6 repelling beads joined by 8 springs

Classical beads a to f move in a plane. Each of the springs ab, bc, bd, be, cd, ce, de, ef has the energy r²/2, and each of the 15 pairs of beads adds 1/r, r being their distance. Springs can cross. Enclose the lowest energy E₀.

Bounds are rounded outwards (lower ones down, upper ones up), the best c down, and energies in other dimensions up. Unless stated otherwise, gaps come from the printed bounds.

For any w > 0, 1/r ≥ m(w) − wr²/2 with m = (3/2)w^(1/3), and equality at w = 1/r³. Giving each pair a weight w leaves Σ m(w) plus a quadratic form in the positions, with the matrix Ω = L − L(w), where L is the springs' graph Laplacian and L(w) that of the weights. So Ω ⪰ 0 proves E₀ ≥ Σ m(w).

Equal weights. The degrees are 1, 4, 3, 3, 4, 1, and det(λ − L) = λ(λ − 4)(λ² − 6λ + 4)(λ² − 6λ + 6). Its lowest nonzero root, 0.7639, must cover the eigenvalue 6w of L(w), so w = 0.1273 (rounded down) and E₀ ≥ 11.31.

Paths. There are 8, 6, 1 pairs at graph distances D = 1, 2, 3. Try w = c/D³. By Cauchy–Schwarz a pair's r² is at most D times the sum of r² along a shortest path, so it loads each spring there by c/D², shared equally among such paths. The loads, divided by c, are
ab ef: 1 + 3/4 + 1/9 = 1.8611
be: 1 + 2/4 + 1/9 = 1.6111
bc bd ce de: 1 + 1/4 = 1.25
cd: 1
Loads up to 1 keep Ω ⪰ 0, so c ≈ 0.5373. The unrounded c gives m ≈ 1.2195, 0.6097, 0.4065 and E₀ ≥ 13.82. Testing Ω directly allows c = 0.61, for 14.41.

Free weights. E is convex in the Gram matrix of the beads, so its minimum in 5 dimensions is easy to find, and its unrounded distances give the best w, here rounded down.
pairs | D | r | w | m | r in 2D
ab ef | 1 | 1.262 | 0.497 | 1.1882 | 1.26
bc bd ce de | 1 | 1.061 | 0.837 | 1.4136 | 0.94
be | 1 | 1.217 | 0.554 | 1.2320 | 1.50
cd | 1 | 0.978 | 1.06 | 1.5294 | 1.13
ac ad cf df | 2 | 2.210 | 0.0926 | 0.6786 | 2.09
ae bf | 2 | 2.418 | 0.0707 | 0.6202 | 2.77
af | 3 | 3.497 | 0.0233 | 0.4284 | 4.03
Ω has the diagonal 0.224, 1.204, 0.081, 0.081, 1.204, 0.224, and exact elimination finds only the positive pivots 0.224, 0.07, 0.01, 0.01, 0.003. So E₀ ≥ 15.17. Weights of 14 digits (<0.01 s) give 15.18, and with the best of 150 descents in 2D,
15.18 ≤ E₀ ≤ 15.41.

Relative to the upper bound, the gap is 27% with equal weights, 10% with paths, 6.5% with the best c and 1.5% with free weights. The relaxed optimum spans 3 dimensions (numerically), with Σx² = 6.85, 1.60, 0.478 along its principal axes. The trial has Σx² = 9.24, 0.639. Of the gap, from unrounded values, 2.0% is the quadratic form Ω, and the tangents lose 98.0%, led by the rows of bc (35.9%), be (27.7%) and cd (15.7%). The best energies found in 1D (16.72) and in 3D (15.19) obey the same bound.